A band-filling lower bound for the infinite-U Hubbard model on the star lattice at n = 3/4

Spin-½ electrons move on an infinite two-dimensional lattice with sites A, B, C, D, E and F in each cell, and the operators c are projected so that no site is doubly occupied. Each cell's bonds, with the far end's cell offset in brackets, are of two types:
  α (in triangles): A–B, A–C, B–C, D–E, D–F, E–F
  β (between triangles): A–D, E–B(1,0), F–C(0,1)
Each site has three bonds.

  H = −Σ_bonds t T_ij,

with T_ij = Σ_σ (c†_iσ c_jσ + h.c.) and n_i = n_i↑ + n_i↓. Here t = −1. There are n = 3/4 electrons per site, or 9/2 per cell, and e is the ground-state energy per site. How well does Pauli's principle for the projected operators bound e?

Bounds are rounded outwards (lower ones down, upper ones up), and a tiny safety margin can shift even round values. Gaps and percentages come from the printed numbers.

All sites are equivalent, so a ground state averaged over lattice symmetries and spin rotations has ⟨n_iσ⟩ = 3/8. The projected operators obey {c_iσ, c†_jσ} = δ_ij (1 − n_i,−σ), so a level ε of the hopping matrix holds at most 5/8 of an electron of each spin. For any μ,
  e ≥ 0.75μ + 2 avg f(ε), with f = min(0, τ) and τ = (5/8)(ε − μ),
where avg is the mean over the levels.

At wave vector k the levels solve ε⁶ − 9ε⁴ − 4ε³ + (18 − 2 cos k₁ − 2 cos k₂ − 2 cos(k₁ − k₂))ε² + (12 − 4 cos k₁ − 4 cos k₂ − 4 cos(k₁ − k₂))ε = 0. Let w sum the products of t over the walks of j steps from A to each site. By j:
    1: −1 on B, C, D. Σw² = 3.
    2: 3 on A; 1 on E(−1,0), F(0,−1), B, C, E, F. Σw² = 15.
    3: −5 on B, C, D; −2 on A; −1 on D(−1,0), E(−1,0), F(−1,0), D(0,−1), E(0,−1), F(0,−1), E, F, C(0,1), B(1,0). Σw² = 89.
    4: 15 on A; 8 on B, C; 7 on E(−1,0), F(0,−1), E, F; 4 on D; 2 on D(−1,0), F(−1,0), D(0,−1), E(0,−1); 1 on A(−1,0), C(−1,1), A(0,−1), A(0,1), B(0,1), C(0,1), B(1,−1), A(1,0), B(1,0), C(1,0). Σw² = 591.
    5: −30 on B, C; −29 on D; −20 on A; −12 on 4 sites; −10 on 4 sites; −9 on C(0,1), B(1,0); −2 on 8 sites; −1 on 12 sites. Σw² = 4223.
    6: 89 on A; 62 on B, C; 50 on 4 sites; 44 on D; 24 on 4 sites; 16 on C(0,1), B(1,0); 12 on 8 sites; 3 on 8 sites; 2 on 6 sites; 1 on 12 sites. Σw² = 31621.
The moment M_j = avg ε^j is (−1)^j w at the start, and M_2j = Σw². These and longer walks give M_1 = 0, M_2 = 3, M_3 = 2, M_4 = 15, M_5 = 20, M_6 = 89, M_7 = 168 and M_8 = 591.

A site's |t| add up to 3, so x = ε/3 lies in [−1, 1], and any polynomial p(x) ≤ f there gives a bound. It suffices that p ≤ 0 and p ≤ τ, which exact root isolation confirms. The mean of x^j is M_j/3^j.
  μ = 0.4: τ = 0.625ε − 0.25, p = −0.791x² + 1.148x − 0.418, and 0.3 + 2(−0.418 − 0.791 × 1/3) gives e ≥ −1.0634.
  μ = 0.2: τ = 0.625ε − 0.125, p = 0.423x⁴ − 0.084x³ − 1.149x² + 1.084x − 0.275, and 0.15 + 2(−0.275 − 1.149 × 1/3 − 0.084 × 2/27 + 0.423 × 5/27) gives e ≥ −1.0218.
  μ = 0.3: τ = 0.625ε − 0.1875, p = −1.621x⁶ + 1.065x⁵ + 2.283x⁴ − 1.05x³ − 1.795x² + 1.324x − 0.238, and 0.225 + 2(−0.238 − 1.795 × 1/3 − 1.05 × 2/27 + 2.283 × 5/27 + 1.065 × 20/243 − 1.621 × 89/729) gives e ≥ −0.9782.
For the last, with each entry rounded from its exact value:
ε | τ | f | p
−3 | −2.063 | −2.063 | −2.710
−2.25 | −1.594 | −1.594 | −1.617
−1.5 | −1.125 | −1.125 | −1.133
−0.75 | −0.656 | −0.656 | −0.657
0 | −0.188 | −0.188 | −0.238
0.75 | 0.281 | 0 | −0.026
1.5 | 0.750 | 0 | −0.005
2.25 | 1.219 | 0 | −0.011
3 | 1.688 | 0 | −0.032

Upper bounds come from trial states. Uncorrelated sites, filled at random, have energy 0. A Fermi sea with one fixed spin direction on each site (a net spin of 0.38 per site) gives e ≤ −0.6157. Separate strips holding 17/18 of the bonds, in matrix-product states of bond dimension 50, give e ≤ −0.6020. A gap is the distance from a lower bound to −0.6157, relative to the energy 0.6157 gained over the uncorrelated sites.

Higher degrees use longer walks:
highest degree allowed | μ | lower bound | gap | seconds
2 | 0.4 | −1.0634 | 73% | 0.1
4 | 0.2 | −1.0218 | 66% | <0.1
6 | 0.3 | −0.9782 | 59% | 0.1
8 | 0.18 | −0.9687 | 57% | 0.1
12 | 0.03 | −0.9521 | 55% | 0.2
16 | 0.05 | −0.9437 | 53% | 0.3
24 | 0.01 | −0.9349 | 52% | 0.7

Without the projection, the degree-24 bound on the free band is −1.3263, a gap of 115%. The table's last row closes 55% of that.

Anderson's bound instead spreads one cell of H − μN over equivalent terms of an operator h on the sites A00 B00 C00 D00 E00 F00, numbered from 1, and takes its lowest level over all particle numbers. Sites are named by position, so B10 is site B of cell (1,0). The best weights, at μ = 1.78, round to
  h = 5.85(T_12 + T_13 + T_45 + T_46)/4 + 0.15(T_23 + T_56)/2 + 3 T_14 − 7.92(n_1 + n_4)/2 − 2.76(n_2 + n_3 + n_5 + n_6)/4.
With 0, 1, 2, … electrons the lowest levels are about 0.00, −7.57, −10.49, −11.34, −11.968, −11.968, −10.68. The proved minimum gives e ≥ [−11.9680 + 1.78 × 4.5]/6 ≥ −0.6597.
Below, n varies, and new upper bounds are from mean-field states.
n | no projection | degree 24 | cluster | upper bound
1/8 | −0.2535 | −0.2533 | −0.2501 | −0.2499
1/4 | −0.5028 | −0.5018 | −0.5001 | −0.4857
1/2 | −0.9737 | −0.9235 | −0.7882 | −0.7412
3/4 | −1.3263 | −0.9349 | −0.6597 | −0.6157
7/8 | −1.4334 | −0.6355 | −0.3751 | −0.3445
The cluster beats the degree-24 bound in every row.

Result: −0.6597 ≤ e ≤ −0.6157, a gap of 7.1%. The lower bound comes from the cluster, as worked above.